First stop band for sound in a laminate of four layers

Longitudinal waves cross an infinite laminate of period 1, obeying −(p u′)′ = λ w u with λ = (2πν)². Its layers have thicknesses d = 0.2, 0.2, 0.3 and 0.3, moduli p = 2, 2, 1 and 20, and densities w = 8, 2, 5 and 1. Bound the frequencies ν₁ and ν₂ at the edges of the first gap.

Bounds are rounded outwards (lower ones down, upper ones up). Percentages come from the printed numbers, and those after “at least” are rounded down.

The edges are the two lowest antiperiodic eigenvalues λⱼ = 1/xⱼ, and by Hadamard's theorem the period's transfer matrix has (2 + tr T)/4 = Π(1 − λxⱼ). A layer with r = d/p, m = wd and φ² = λrm multiplies (u, pu′) by [[cos φ, r sin φ/φ], [−λm sin φ/φ, cos φ]]. The running product T is a power series with exact rational coefficients, shown here cut short and rounded:

through layer | r | m | T₁₁ | T₁₂ | T₂₁ | T₂₂
1 | 0.1 | 1.6 | 1 − 0.08λ + 0.0010667λ² | 0.1 − 0.0026667λ | −1.6λ + 0.042667λ² | 1 − 0.08λ + 0.0010667λ²
2 | 0.1 | 0.4 | 1 − 0.26λ + 0.0080667λ² | 0.2 − 0.013333λ | −2λ + 0.10933λ² | 1 − 0.14λ + 0.0040667λ²
3 | 0.3 | 1.5 | 1 − 1.085λ + 0.15280λ² | 0.5 − 0.12283λ | −3.5λ + 1.0618λ² | 1 − 0.665λ + 0.086504λ²
4 | 0.015 | 0.3 | 1 − 1.1398λ + 0.17121λ² | 0.515 − 0.13394λ | −3.8λ + 1.3954λ² | 1 − 0.81725λ + 0.12496λ²

The full, unrounded product has
(2 + tr T)/4 ≈ 1 − 0.48925 λ + 0.07404422 λ² − 0.004440415 λ³ + 0.0001423641 λ⁴ − 2.837332×10⁻⁶ λ⁵ + …

The xⱼ are the Green's operator's eigenvalues, all positive, and Newton's identities give its traces sₙ = Σ xⱼⁿ:
s₁ = Σr Σm/4 = 0.515×3.8/4 = 0.48925
s₂ ≈ 0.48925 s₁ − 0.07404422 × 2 ≈ 0.09127712
s₃ ≈ 0.48925 s₂ − 0.07404422 s₁ + 0.004440415 × 3 ≈ 0.02175244
s₄ ≈ 0.48925 s₃ − 0.07404422 s₂ + 0.004440415 s₁ − 0.0001423641 × 4 ≈ 0.005486855
s₅ ≈ 0.48925 s₄ − 0.07404422 s₃ + 0.004440415 s₂ − 0.0001423641 s₁ + 2.837332×10⁻⁶ × 5 ≈ 0.001423645

Since x₁ ≤ s₁, ν₁ ≥ 0.227 (Lyapunov, Krein). The ratio sₙ/sₙ₋₁ bounds x₁ from below, being a weighted mean of the xⱼ. Likewise the roots of (s₃ − xs₂)(s₅ − xs₄) = (s₄ − xs₃)² are Ritz values, and bound x₁ and x₂ from below. From these s₂ to s₅, x² − 0.383058x + 0.0311753 ≈ 0, so x₁ ≥ 0.26574 and x₂ ≥ 0.117. Each leaves less of s₅ for the other: x₁⁵ + x₂⁵ ≤ s₅, with x₂ ≤ x₁, gives x₁ ≤ 0.26874 and x₂ ≤ 0.158. The exact traces confirm all four. Without rounding, in terms of ν = 1/(2π√x), and ending at other traces, against a true gap of about 0.123396 (uncertified, from the roots of 2 + tr T):

last trace | ν₁ | ν₂ | share of the gap proved
1 | ≥ 0.227 | ≥ 0.321 | none
2 | [0.289, 0.369] | ≥ 0.344 | none
3 | [0.301, 0.327] | ≥ 0.354 | 21.9%
4 | [0.3051, 0.3148] | [0.368, 0.736] | 43.1%
5 | [0.3070, 0.3088] | [0.400, 0.465] | 73.9%
6 | [0.30751, 0.30767] | [0.423, 0.436] | 93.5%
7 | [0.307565, 0.307578] | [0.4298, 0.4317] | 99.0%
8 | [0.3075696, 0.3075706] | [0.43079, 0.43107] | 99.9%
9 | [0.3075699, 0.3075701] | [0.430939, 0.430981] | 99.98%

Nine traces take 36 ms and forbid 0.3075701 < ν < 0.430939, a band 33% as wide as its central frequency. By their upper bounds, the two edges supply at least 54% and 27% of s₁, and 88% and 11% of s₃. The travel time is Σ√(rm) ≈ 0.400 + 0.200 + 0.671 + 0.0671, so Bragg's condition gives ν ≈ 0.374, inside the gap.